The critical coupling of a confined well in three dimensions

A particle in three dimensions is kept in r < 1, with ∂ψ/∂n = −4ψ at r = 1. It has H = p² − λv, with ħ = 1 and v = 1/r. Enclose the coupling λ₁ above which it has a negative level.

Bounds are rounded outwards (lower ones down, upper ones up), and β is rounded up. Gaps and percentages come from the rounded numbers as printed.

The lowest state f is radial. Here ∇²f = f″ + 2f′/r, with weight r². The wall sets f′(1) = −4f(1). Let G invert f ↦ −∇²f; here Grⁿ = ((n + 6)/4 − rⁿ⁺²)/((n + 2)(n + 3)). Then 1/λ₁ is the top eigenvalue of the positive Birman–Schwinger operator K = Gv. The trace of K is (Gv)(0) = 5/8, so λ₁ ≥ 8/5 = 1.6.

For f > 0 and g = Kf, −∇²g = vf, so Barta's inequality and the Rayleigh quotient of g give inf f/g ≤ λ₁ ≤ ∫vfg/∫vg². Integrals use ∫rⁿ = 1/(n + 3) with the weight.

With f = 3 − 2r², vf = 3/r − 2r and g = (1/12)h, where h = 19 − 18r + 2r³.
  (19 − 18r + 2r³)(f/g − 15/8) = 3/8 + 135r/4 − 24r² − 15r³/4 = r(1 − r)(111/4 + 15r/4) + 6r + 3/8 ≥ 0
  ∫vfh = 57/2 − 18 − 19/2 + 42/5 − 4/7 = 309/35
  ∫vh² = 361/2 − 228 + 81 + 76/5 − 12 + 1/2 = 186/5
So λ₁ ≥ 15/8 = 1.875 and λ₁ ≤ 12·(309/35)/(186/5) = 618/217 < 2.8480.

With f = 19 − 18r + 2r³, vf = 19/r − 18 + 2r² and g = (1/40)h, where h = 303 − 380r + 120r² − 4r⁴.
  (303 − 380r + 120r² − 4r⁴)(f/g − 5/2) = 5/2 + 230r − 300r² + 80r³ + 10r⁴ = r(1 − r)[(1 − r)(100 + 10r) + 110] + 20r + 5/2 ≥ 0
  ∫vfh = 5757/2 − 12674/3 + 2280 − 1554/5 − 418/3 + 312/7 − 8/9 = 332251/630
  ∫vh² = 91809/2 − 76760 + 54280 − 18240 + 1996 + 3040/7 − 120 + 8/5 = 524747/70
So λ₁ ≥ 5/2 = 2.5 and λ₁ ≤ 40·(332251/630)/(524747/70) < 2.8141.

By the trace, K's other eigenvalues are at most 5/8 − 4722723/13290040 ≤ 0.27 = β. This f has ∫vf² = 361/2 − 228 + 81 + 76/5 − 12 + 1/2 = 186/5, and Temple's inequality for K gives λ₁ ≥ (∫vfg − β∫vf²)/(∫vg² − β∫vfg) = (332251/25200 − 0.27·(186/5))/(524747/112000 − 0.27·(332251/25200)) > 2.7905.

So 2.7905 ≤ λ₁ ≤ 2.8141, a gap of 0.84% of λ₁ itself. Numerically (uncertified) λ₁ ≈ 2.81110. On the same scale the lower bounds 1.6000, 1.8750, 2.5000 and 2.7905 miss it by 43%, 33%, 11% and 0.73%, and the upper bounds 2.8480 and 2.8141 by 1.3% and 0.11%.